Consistent marginals for a spin-½ chain of period two with XZZ, ZIX, X and Z terms

Each cell n ∈ ℤ has two spins ½, with Pauli matrices (Xₙ, Yₙ, Zₙ) and (X′ₙ, Y′ₙ, Z′ₙ), and

H = Σₙ [X′ₙZₙ₊₁Z′ₙ₊₁ + 1.5 ZₙXₙ₊₁ − 0.5 (X′ₙ + Zₙ)].

Bound the ground-state energy per cell, e, by requiring a cluster's density matrix to look translation invariant.

Gaps and percentages come from the printed, rounded numbers, unless stated otherwise.

On the consecutive sites 1, 1′, 2, 2′, 3 (written 1…3), sharing each term equally among its copies gives

K = X′₁Z₂Z′₂ + (3/4) (Z₁X₂ + Z₂X₃) − (1/4) (X′₁ + X′₂) − (1/6) (Z₁ + Z₂ + Z₃),

whose translates add up to H. The lowest of the 32 levels of K is −2.5368. So e ≥ −2.537 (bounds are verified and rounded outwards). Averaged over translations, the true state has the same reduced density matrix (marginal) on sites 1, 1′, 2 and on 2, 2′, 3, and minimizing ⟨K⟩ under that condition raises the bound to −2.205. To see what matters, each row below requires one more operator to have the same mean on all its copies in the cluster. Each was picked for its gain and simplicity, from up to 13 tried at that step.

operator | copies' means in the previous optimal density matrix | e ≥ | part of the full gain so far | lost if only this row is dropped (from unrounded values)
X′ₙ | 1.00, 0.32 | −2.397 | 42% | 0.7%
Zₙ | 1.00, 0.82, 0.36 | −2.309 | 69% | 20%
Xₙ | 0.00, −0.33, −0.61 | −2.244 | 88% | 17%
ZₙXₙ₊₁ | −0.52, −0.70 | −2.226 | 94% | 3%
ZₙZ′ₙ | 0.00, −0.43 | −2.226 | 94% | 0.9%
XₙX′ₙXₙ₊₁ | 0.07, −0.04 | −2.221 | 95% | 2%
X′ₙXₙ₊₁ | −0.30, −0.20 | −2.217 | 96% | 1%

The multipliers of these conditions add terms that cancel between translates. Rounded, they give the certificate

K′ = X′₁Z₂Z′₂ + 0.86 Z₁X₂ + 0.64 Z₂X₃ − 0.18 X′₁ − 0.32 X′₂ + 0.2 Z₁ − 0.7 Z₂ + 0.02 X₁ + 0.54 X₂ − 0.56 X₃ + 0.08 Z₁Z′₁ − 0.08 Z₂Z′₂ + 0.1 X₁X′₁X₂ − 0.1 X₂X′₂X₃ − 0.14 X′₁X₂ + 0.14 X′₂X₃.

The lowest of the 32 levels of K′ is −2.2377. So e ≥ −2.238. The last row's −2.217 uses the multipliers before rounding, and the full −2.205 uses all the conditions, in separate certificates.

Matrix-product states of bond dimension χ give e ≤ −2.062 (χ = 2), −2.108 (χ = 4) and −2.110 (χ = 8 to 32). The best product state found has −1.909, so the correlation energy is about 0.201. The table's three lower bounds impose no condition, equal means for the terms of H, and equal marginals. The gap from the third to −2.110 is given relative to the correlation energy.

best cluster tried of each length | states | no condition | terms of H | marginals | gap | time
1…2′ | 16 | −2.571 | −2.371 | −2.371 | 130% | 0.03 s
1…3 | 32 | −2.537 | −2.284 | −2.205 | 47% | 0.03 s
1′…4 | 64 | −2.407 | −2.255 | −2.148 | 19% | 0.07 s
1…4 | 128 | −2.355 | −2.199 | −2.126 | 8.0% | 0.3 s
1…4′ | 256 | −2.270 | −2.174 | −2.121 | 5.5% | 5 s

Hence −2.121 ≤ e ≤ −2.110. The lower bound comes from the marginals on sites 1…4′, by a separate certificate that is not printed. On sites 1…4′, operators outside H close 83% of the gap left at −2.174.

uncertified mean | optimum on 5 spins | on 8 | trial state
X′ₙZₙ₊₁Z′ₙ₊₁ | −0.679 | −0.529 | −0.525
ZₙXₙ₊₁ | −0.575 | −0.588 | −0.575
X′ₙ | 0.629 | 0.749 | 0.755
Zₙ | 0.697 | 0.672 | 0.693
Xₙ | −0.502 | −0.528 | −0.531
ZₙZ′ₙ | −0.458 | −0.493 | −0.495
XₙX′ₙXₙ₊₁ | 0.054 | 0.101 | 0.122
X′ₙXₙ₊₁ | −0.242 | −0.329 | −0.348

The optimum has entropy 0.22 bits on sites 1…3 but 0.82 on 1, 1′, 2, a drop that no translation-invariant state can have. On 1…4′ the drop is 0.55 bits.

With coefficient g on O = Zₙ, equal marginals within sites 1…4 and freshly optimized trial states with χ ≤ 16 give:

g | e ≥ | e ≤ | product state | gap | ⟨O⟩ at the optimum | in the trial state
−0.25 | −1.974 | −1.946 | −1.714 | 12% | 0.538 | 0.613
−0.5 | −2.126 | −2.110 | −1.909 | 8.0% | 0.664 | 0.693
−0.75 | −2.3012 | −2.2913 | −2.1182 | 5.7% | 0.736 | 0.748
−1 | −2.4918 | −2.4837 | −2.3321 | 5.3% | 0.787 | 0.789
−1.5 | −2.9029 | −2.8939 | −2.7716 | 7.4% | 0.851 | 0.847